A strict-correlation bound on the ground state of three electrons hopping on 6 sites of a honeycomb lattice

A finite lattice model has three spin-½ electrons, at most two per site. Along two unit vectors at 60°, the sites are A (2,0), B (2,1), C (3,1), D (0,2), E (1,2), F (1,3):

    A
     B C
  D E
     F

The Coulomb pair energy 120/r is rounded to w = 120, 69, 60, 45 at squared distances r² = 1, 3, 4, 7. A pair on one site has w = 240. A trap 12r² around B gives the rounded site energies v = A 12, B 0, C 12, D 36, E 12, F 36. With n_i counting the particles on site i, the Hamiltonian is Ĥ = T + Σ v_i n_i + W, where W is the total repulsion and T hops with amplitude −t = −10 along the bonds AB, BC, BE, DE, EF. E₀ is its lowest eigenvalue.

Bounds are rounded outwards (lower ones down, upper ones up). Gaps come from the printed numbers.

The pair energies are
    A   B   C   D   E   F
A 240 120  69  60  69  45
B     240 120  69 120  69
C         240  45  69  60
D             240 120  69
E                 240 120
F                     240

Upper bounds. Without hopping, a best configuration (list of occupied sites) is ACD, with repulsion 69 + 60 + 45 = 174 and site energy 60, so E₀ ≤ 234. A trial vector from diagonalizing 90 states of least |S_z| gives E₀ ≤ 220.19, with ⟨n⟩ = A 0.97, B 0.05, C 0.97, D 0.33, E 0.34, F 0.33 (rounding makes them total 2.99). Gaps are relative to the 13.81 that hopping gains.

Lower bounds. For any potential u, Ĥ = (T + Σ (v_i + u_i) n_i) + (W − Σ u_i n_i). The first part describes free fermions, and is at least the sum of its lowest filled levels, which are rounded down here. The second is classical, and is at least its minimum over the 50 configurations.
1. Take u = 0. The filled levels sum to −2·12.87 + 7.14 = −18.60. The classical minimum is 174, at ACD (tied with ACF, ADF and CDF). So E₀ ≥ 155.40 (gap 469%).
2. Take u = −v, which leaves bare hopping. The filled levels sum to −2·20.00 − 10.00 = −50.00. The classical minimum is 174 + 60 = 234, at ACD (tied with ACF). So E₀ ≥ 184.00 (gap 262%).
3. Take the mean field of the trial occupations, Σ_{j≠i} w_ij ⟨n_j⟩ + 120⟨n_i⟩, rounded and shifted: u = (39, 117, 39, 0, 52, 0). The filled levels sum to 2·29.90 + 36.00 = 95.80. The classical minimum is 207 − 130 = 77, at ACE. So E₀ ≥ 172.80 (gap 343%).
4. Maximize over u, which is Kohn–Sham theory with the strictly correlated functional, and round: u = (16, 65, 16, 0, 33, 0). The filled levels sum to 2·21.79 + 26.14 = 69.72. The classical minimum is 174 − 32 = 142, at ACD (tied with ACE, ACF and BDF). So E₀ ≥ 211.72 (gap 61%).

Before u is rounded, mixtures of the free ground states and of the classical minima share one density, A 0.76, B 0.24, C 0.76, D 0.37, E 0.50, F 0.37 (uncertified). The determinant of the filled levels is itself a trial state, with energy at most 290.1, which is worse than not hopping at all. The gap of 8.47 has two sources: the trial vector lies 6.94 above step 4's sum of levels and 1.53 above its classical minimum. Eight of the vector's likeliest configurations are
configuration | repulsion W | Σu | W − Σu above its minimum | probability
ACE | 69 + 69 + 69 = 207 | 65 | 0 | 0.327
ACD | 69 + 60 + 45 = 174 | 32 | 0 | 0.310
ACF | 69 + 45 + 60 = 174 | 32 | 0 | 0.310
ABF | 120 + 45 + 69 = 234 | 81 | 11 | 0.012
BCD | 120 + 69 + 45 = 234 | 81 | 11 | 0.012
ABD | 120 + 60 + 69 = 249 | 81 | 26 | 0.0076
BCF | 120 + 69 + 60 = 249 | 81 | 26 | 0.0076
ABE | 120 + 69 + 120 = 309 | 114 | 53 | 0.0050

Changing the hopping, with u optimized anew and each gap relative to that hopping's gain:
t | E₀ ≥, with u = 0 | E₀ ≥, best u | E₀ ≤ | gap
2 | 183.8 | 232.807 | 233.040 | 24%
8 | 163.8 | 218.84 | 224.09 | 53%
10 | 155.4 | 211.72 | 220.19 | 61%
20 | 109.5 | 169.10 | 196.14 | 71%
80 | −186.0 | −104.45 | −51.22 | 19%
200 | −784.8 | −691.49 | −638.31 | 6.1%